Charge transfer with three strictly correlated electrons on 7 sites of a square lattice

A finite lattice model has three electrons, at most one per site. The sites are A (0,0), B (0,1), C (1,1), D (2,1), E (0,2), F (1,2), G (2,2):

  A
  B C D
  E F G

The gate-screened pair energy 120(1/r − 1/√(r² + 4)) is rounded to w = 66, 36, 18, 14, 8 at squared distances r² = 1, 2, 4, 5, 8. For 0 ≤ x ≤ 0.9 the mean occupations are ρ = A 0.3, B 0.9 − x, C 0.9 − x, D 0.9 − x, E x, F x, G x. A plan is a mixture of configurations (lists of occupied sites) with these means, and V(x) is the least mean repulsion of any plan.

The pair energies are
   B  C  D  E  F  G
A 66 36 14 18 14  8
B    66 18 66 36 14
C       66 36 66 36
D          14 36 66
E             66 18
F                66

Lower bounds. For a potential u on the sites, let c be the least of repulsion minus summed u over the 35 configurations. Averaging over a plan gives V(x) ≥ c + Σ u_i ρ_i(x), a line of slope u_E + u_F + u_G − u_B − u_C − u_D. Each u below is optimal at the stated x, and a configuration that attains c is in brackets.
1. At x = 0, u = (54, 88, 106, 36, 10, 36, 0) has c = 168 − 248 = −80 (ABC) and Σuρ = 223.2 − 184x, so V ≥ 143.2 − 184x.
2. At x = 0.9, u = (0, 28, 46, 18, 62, 106, 52) has c = 98 − 168 = −70 (AEF) and Σuρ = 82.8 + 128x, so V ≥ 12.8 + 128x.
3. Lines 1 and 2 cross at x ≈ 0.42, where u = (0, 36, 46, 2, 10, 18, 0) has c = 90 − 56 = 34 (ACE) and Σuρ = 75.6 − 56x, so V ≥ 109.6 − 56x.
4. Lines 1 and 3 cross at x ≈ 0.26, where u = (8, 44, 78, 34, 10, 18, 0) has c = 90 − 96 = −6 (ACE) and Σuρ = 142.8 − 128x, so V ≥ 136.8 − 128x.
5. Lines 2 and 3 cross at x ≈ 0.53, where u = (6, 32, 52, 0, 34, 78, 24) has c = 116 − 136 = −20 (ACF) and Σuρ = 77.4 + 52x, so V ≥ 57.4 + 52x.
6. Lines 1 and 4 cross at x ≈ 0.11, where u = (26, 62, 78, 34, 10, 18, 0) has c = 98 − 122 = −24 (ABD) and Σuρ = 164.4 − 146x, so V ≥ 140.4 − 146x.
7. Lines 3 and 4 cross at x ≈ 0.38, where u = (0, 36, 70, 26, 10, 18, 0) has c = 90 − 80 = 10 (ACE) and Σuρ = 118.8 − 104x, so V ≥ 128.8 − 104x.
8. Lines 3 and 5 cross at x ≈ 0.48, where u = (6, 32, 52, 0, 16, 42, 6) has c = 90 − 74 = 16 (ACE) and Σuρ = 77.4 − 20x, so V ≥ 93.4 − 20x.
9. Lines 2 and 5 cross at x ≈ 0.59, where u = (0, 28, 46, 18, 54, 98, 44) has c = 98 − 152 = −54 (AEF) and Σuρ = 82.8 + 104x, so V ≥ 28.8 + 104x.
10. Lines 1 and 6 cross at x ≈ 0.07, where u = (44, 78, 96, 36, 10, 36, 0) has c = 98 − 158 = −60 (ABD) and Σuρ = 202.2 − 164x, so V ≥ 142.2 − 164x.

Upper bounds. At both ends, and wherever the highest line changes, a plan attains it:
x = 0: 0.7 BCD + 0.1 ABC + 0.1 ABD + 0.1 ACD costs 0.7·150 + 0.1·168 + 0.1·98 + 0.1·116 = 143.2.
Lines 1 and 10, x = 1/20 = 0.05: 0.7 BCD + 0.15 ABD + 0.05 ACE + 0.05 ACF + 0.05 ACG costs 0.7·150 + 0.15·98 + 0.05·90 + 0.05·116 + 0.05·80 = 134.
Lines 10 and 6, x = 1.8/18 = 0.1: 0.6 BCD + 0.1 ABD + 0.1 ACE + 0.1 ACG + 0.1 BDF costs 0.6·150 + 0.1·98 + 0.1·90 + 0.1·80 + 0.1·90 = 125.8.
Lines 6 and 4, x = 3.6/18 = 0.2: 0.4 BCD + 0.2 BDF + 0.1 ACE + 0.1 ACG + 0.1 ADE + 0.1 BCG costs 0.4·150 + 0.2·90 + 0.1·90 + 0.1·80 + 0.1·46 + 0.1·116 = 111.2.
Lines 4 and 7, x = 8/24 = 1/3: 1/3 BDF + 7/30 BCG + 2/15 CDE + 0.1 ACE + 0.1 ACG + 0.1 ADE costs (1/3)·90 + (7/30)·116 + (2/15)·116 + 0.1·90 + 0.1·80 + 0.1·46 = 1412/15.
Lines 7 and 3, x = 19.2/48 = 0.4: 0.4 BDF + 0.2 CEG + 0.1 ACE + 0.1 ACG + 0.1 ADE + 0.1 BCG costs 0.4·90 + 0.2·90 + 0.1·90 + 0.1·80 + 0.1·46 + 0.1·116 = 87.2.
Lines 3 and 8, x = 16.2/36 = 0.45: 0.45 BDF + 0.25 CEG + 0.1 ACE + 0.1 ACG + 0.1 AEG costs 0.45·90 + 0.25·90 + 0.1·90 + 0.1·80 + 0.1·44 = 84.4.
Lines 8 and 5, x = 36/72 = 0.5: 0.4 BDF + 0.3 CEG + 0.2 AEG + 0.1 ACF costs 0.4·90 + 0.3·90 + 0.2·44 + 0.1·116 = 83.4.
Lines 5 and 9, x = 28.6/52 = 0.55: 0.35 BDF + 0.35 CEG + 0.1 AEF + 0.1 AEG + 0.1 AFG costs 0.35·90 + 0.35·90 + 0.1·98 + 0.1·44 + 0.1·88 = 86.
Lines 9 and 2, x = 16/24 = 2/3: 7/30 BFG + 7/30 CEG + 7/30 DEF + 0.1 AEF + 0.1 AEG + 0.1 AFG costs (7/30)·116 + (7/30)·90 + (7/30)·116 + 0.1·98 + 0.1·44 + 0.1·88 = 1472/15.
x = 0.9: 0.7 EFG + 0.1 AEF + 0.1 AEG + 0.1 AFG costs 0.7·150 + 0.1·98 + 0.1·44 + 0.1·88 = 128.
Mixing neighbouring plans attains it in between, so V is exact throughout. Its greatest sag below its end-to-end chord is 51.36, and relative to that the largest gap was 39% with 2 lines, 16% with 3, 9.0% with 4, 3.7% with 5 to 8 and 0.92% with 9.

At a kink two potentials are optimal, so their difference stops a combination of counts n from fluctuating:
x | slope | in every optimal plan
0.05 | −184 → −164 | n(ABC) = 2
0.1 | −164 → −146 | 9n(EG) + 8n(D) + n(B) = 9, and also n(BEG) = 1
0.2 | −146 → −128 | n(AB) = 1
1/3 | −128 → −104 | n(EFG) = 1
0.4 | −104 → −56 | n(CD) = 1
0.45 | −56 → −20 | 9n(F) − 4n(D) − 5n(B) = 0
0.5 | −20 → 52 | 2n(F) + n(EG) = 2
0.55 | 52 → 104 | 13n(AC) + 12n(B) + n(D) = 13, and also n(ABC) = 1
2/3 | 104 → 128 | n(EFG) = 2
For any bias b between −20 and 52, V(x) − bx is least at x = 0.5.